Anticommutation bounds for the Kitaev–Ising model on a 10-site fragment of the square lattice

With Pauli matrices X, Y, Z on 10 sites, H is the sum of
ZᵢZⱼ − 3XᵢXⱼ on i–j = 2–3, 6–7, 8–9
ZᵢZⱼ − 3YᵢYⱼ on i–j = 1–2, 3–4, 5–6, 7–8, 9–10
−2ZᵢZⱼ on i–j = 1–6, 2–7, 3–8, 4–9
Bound its lowest eigenvalue E₀.

Bounds, including those on the stars' eigenvalues, are rounded outwards (lower ones down, upper ones up). Percentages come from the printed bounds.

The 20 terms alone give E₀ ≥ −8×1 − 8×3 − 4×2 = −40. If strings P anticommute in pairs, (Σ cP)² = Σ c². Split H into such groups, and add up their minima:
  −3X₂X₃ − 3Y₁Y₂ − 2Z₂Z₇ ≥ −√22
  −3X₆X₇ − 3Y₅Y₆ − 2Z₁Z₆ ≥ −√22
  Z₈Z₉ − 3Y₉Y₁₀ ≥ −√10
  −3X₈X₉ − 3Y₇Y₈ − 2Z₃Z₈ ≥ −√22
  −3Y₃Y₄ − 2Z₄Z₉ ≥ −√13
  the 7 terms left, one by one, ≥ −7
So E₀ ≥ −7×1 − 3×√22 − √10 − √13 ≥ −27.840.

Halving some terms between two groups does better:
  Z₂Z₃ − 1.5Y₁Y₂ ≥ −√3.25
  −1.5X₂X₃ − 1.5Y₁Y₂ − 2Z₂Z₇ ≥ −√8.5
  −1.5X₂X₃ − 3Y₃Y₄ − 2Z₃Z₈ ≥ −√15.25
  Z₆Z₇ − 1.5Y₇Y₈ ≥ −√3.25
  −3X₆X₇ − 3Y₅Y₆ − 2Z₁Z₆ ≥ −√22
  Z₈Z₉ − 1.5Y₇Y₈ ≥ −√3.25
  −3X₈X₉ − 3Y₉Y₁₀ − 2Z₄Z₉ ≥ −√22
  the 5 terms left, one by one, ≥ −5
So E₀ ≥ −3×√3.25 − √8.5 − √15.25 − 2×√22 − 5×1 ≥ −26.610.

Or split H into stars, each with half of each of one site's bonds. Their lowest eigenvalues are at least −2.303 for {1,4}, −3.099 for {2,3,6,7,8,9} and −2 for {5,10}, so E₀ ≥ −27.2.

From above, take a stabilizer state with Y₁Y₂ = Y₃Y₄ = Y₅Y₆ = Y₇Y₈ = Y₉Y₁₀ = +1 and Z₁Z₂ = Z₃Z₄ = Z₅Z₆ = Z₇Z₈ = Z₉Z₁₀ = −1. The other 10 terms average 0, as each anticommutes with one of these (Z₂Z₃ with Y₁Y₂, X₂X₃ with Z₁Z₂, Z₆Z₇ with Y₅Y₆, X₆X₇ with Z₅Z₆, Z₈Z₉ with Y₇Y₈, X₈X₉ with Z₇Z₈, Z₁Z₆ with Y₁Y₂, Z₂Z₇ with Y₁Y₂, …). So E₀ ≤ −5×3 − 5×1 = −20.

Diagonalization certifies −23.91874 ≤ E₀ ≤ −23.91873. Relative to that upper bound, the groups are 11% off, the stars 14% and the stabilizer state 16%. A moment bound minimizes ⟨H⟩ requiring only ⟨O†O⟩ ≥ 0, for O in the span of 1 and:
  the 30 single Paulis (51 moments after symmetry): no gain over −40
  the 20 terms, knowing only which anticommute (Lovász): E₀ ≥ −25.677, 7.4% off
  the terms, with their true products (93 moments): E₀ ≥ −25.614, 7.1% off
  + all strings on a site or bond (327 moments, 0.1 s): E₀ ≥ −24.350, 1.8% off
  + products of touching terms (584 moments, 0.2 s): E₀ ≥ −23.978, 0.25% off
  + products of any two terms (1515 moments, 4 s): E₀ ≥ −23.91904, 0.0013% off

Uncertified means of each type of term:
term | Lovász | last relaxation | a ground state
ZZ on 2–3, 6–7, 8–9 | −0.669 | −0.467 | −0.467
XX | 0.430 | 0.369 | 0.369
ZZ on 1–2, 3–4, 5–6, … | −0.904 | −0.895 | −0.895
YY | 0.745 | 0.739 | 0.740
ZZ on 1–6, 2–7, 3–8, … | 0.511 | 0.455 | 0.455